Pairing of 11 active electrons in levels of a periodic 6×6 tight-binding lattice: quasi-spin bounds

Above three frozen levels, the model keeps four levels at ε = 0, 1, 2, 3 (in model units), with room for 4, 10, 4, 4 time-reversed pairs. Of the 11 electrons, one in level 4 stays unpaired (seniority 1), and its fixed energy 3 is left out. With p_j pairs in level j, and S₊ = Σ S_j₊ creating a pair in any state,
H = 2 p₂ + 4 p₃ + 6 p₄ − G S₊S₋, G = 0.8.
Bound the lowest energy E in this sector.

Bounds are rounded outwards (lower ones down, upper ones up), and the terms that go into them to the safe side. Gaps come from the printed numbers, unless stated otherwise.

Blocking leaves Ω = 4, 10, 4, 3 places for 5 pairs. The levels are quasi-spins 2, 5, 2, 3/2, with S_j₊S_j₋ = p_j(Ω_j − p_j + 1). The Fermi sea p = (4, 1, 0, 0) gives E ≤ 2 − 0.8·(4·1 + 1·10) = −9.2. The total quasi-spin is ≤ 21/2, so its Casimir gives S₊S₋ ≤ 5·17 = 85 and E ≥ 2 − 0.8·85 = −66. The state φ that attains 85 fills each level to 5/21, and has energy (5/21)·54 − 68 ≤ −55.1.

Pair vibrations (RPA). Close the lowest level, with four pairs and energy 0. Let b = S_j₋/√Ω_j above and S_j₊/√Ω_j below. Then b†b is at most the number of excitations and [b, b†] ≤ 1, so Bogoliubov's sum of squares for true bosons, if stable, still bounds H from below. Give the bosons the coupling 0.063, and bound the other 0.737 of G by the Casimir. The modes solve
4/z + 10/(2 − z) + 4/(4 − z) + 3/(6 − z) = 1/0.063.
At z = 0.99 the left side is at most 4.041 + 9.901 + 1.329 + 0.599 < 1/0.063, so this chemical potential is stable, and the root below that is ≤ 0.56. Its shift from the closed level gives the zero-point energy, and the extra pair counts at the chemical potential, so E ≥ 0 + 0.99 − (0.56 − 0) − 0.737·85 ≥ −62.3.

Schur complement. The state φ draws 5 of 21 places without replacement, so its energy variance is (5·16/20)·[212/21 − (54/21)²] ≤ 13.932. Orthogonal to φ the quasi-spin is ≤ 19/2, so S₊S₋ ≤ 4·16 and H ≥ 2 − 0.8·64 = −49.2. With φ's energy rounded down, the lower root of (−55.143 − E)(−49.2 − E) = 13.932 gives E ≥ −56.95.

Two-level pieces. Write H as a sum of three pieces, each with one step of the spectrum and a share of G, so that E is at least the sum of their minima. With q pairs above level k, a piece is tridiagonal in q, for two quasi-spins that Perron–Frobenius makes maximal.
k | piece | quasi-spins | q | lowest ≥
1 | 2 q − 0.304 S₊S₋ | 2, 17/2 | 1 to 5 | −18.175
2 | 2 q − 0.304 S₊S₋ | 7, 7/2 | 0 to 5 | −23.028
3 | 2 q − 0.192 S₊S₋ | 9, 3/2 | 0 to 3 | −15.285
Piece 1 has diagonal (−4.384, −7.552, −9.504, −10.24, −9.76) and off-diagonal −0.304·(√128, √270, √336, √260). Shifted by 18.175, its pivots are 13.8, 9.77, 6.12, 2.86, 0.0067 > 0.
Piece 2 has diagonal (−15.2, −13.504, −10.592, −6.464, −1.12, 5.44) and off-diagonal −0.304·(√350, √528, √540, √416, √210). Shifted by 23.028, its pivots are 7.83, 5.39, 3.39, 1.83, 0.863, 6.0 > 0.
Piece 3 has diagonal (−13.44, −10.096, −5.984, −1.104) and off-diagonal −0.192·(√210, √240, 12). Shifted by 15.285, its pivots are 1.85, 0.993, 0.392, 0.64 > 0.
Summing all three, E ≥ −56.49.

Barta. No off-diagonal element of H is positive, so E is at least the least local energy Hψ/ψ of any ψ > 0. With the amplitude Π x_j^p_j on each placement of the 5 pairs, Hψ/ψ = Σ 2ε_j p_j − G[5 + (Σ p_j/x_j)(Σ (Ω_j − p_j) x_j)]. For x = 1, 0.879, 0.7834, 0.7064, the five lowest of the 50 fillings p and the highest are
(0, 5, 0, 0): 10 − 0.8·(5 + 5.68829·13.6478) ≥ −56.107
(4, 1, 0, 0): 2 − 0.8·(5 + 5.13766·13.1638) ≥ −56.105
(0, 0, 4, 1): 22 − 0.8·(5 + 6.52158·14.2028) ≥ −56.100
(0, 0, 2, 3): 26 − 0.8·(5 + 6.79986·14.3568) ≥ −56.100
(0, 0, 3, 2): 24 − 0.8·(5 + 6.66072·14.2798) ≥ −56.091
(2, 0, 0, 3): 18 − 0.8·(5 + 6.24689·13.9236) ≥ −55.584
So E ≥ −56.107.

The projected BCS state (S₁₊ + 0.88 S₂₊ + 0.78 S₃₊ + 0.7 S₄₊)⁵|blocked⟩/5! has a squared norm of about 4567, the t⁵ coefficient of (1 + t)⁴ (1 + 0.7744 t)¹⁰ (1 + 0.6084 t)⁴ (1 + 0.49 t)³. It has ⟨p⟩ ≈ 1.20, 2.47, 0.814, 0.508 and, from unrounded values, Σ 2ε_j⟨p_j⟩ ≤ 11.2506 and ⟨S₊S₋⟩ ≥ 83.9958, so E ≤ 11.2506 − 0.8·83.9958 ≤ −55.946. Barta's least and greatest local energies Hψ/ψ for a converged ψ > 0 (50 components, 10 ms) give −55.947 ≤ E ≤ −55.946, with ⟨p⟩ ≈ 1.20, 2.47, 0.818, 0.510. That upper bound is a gain of 46.746 on the sea, which this projected state matches to these digits.

The column G = 0.8 gives the gap from each lower bound above to −55.946, as a share of that gain. The other two use their own gains, and retuned, unrounded bounds.
method | G = 0.2 | G = 0.8 | G = 3.2 | time
Casimir | 128% | 22% | 4.9% | <1 ms
bosons | 67% | 14% | 3.2% | 70 ms
Schur | 87% | 2.1% | 0.019% | <1 ms
two-level pieces | 21% | 1.2% | 0.066% | 30 ms
Barta | 7.8% | 0.34% | 0.020% | 20 ms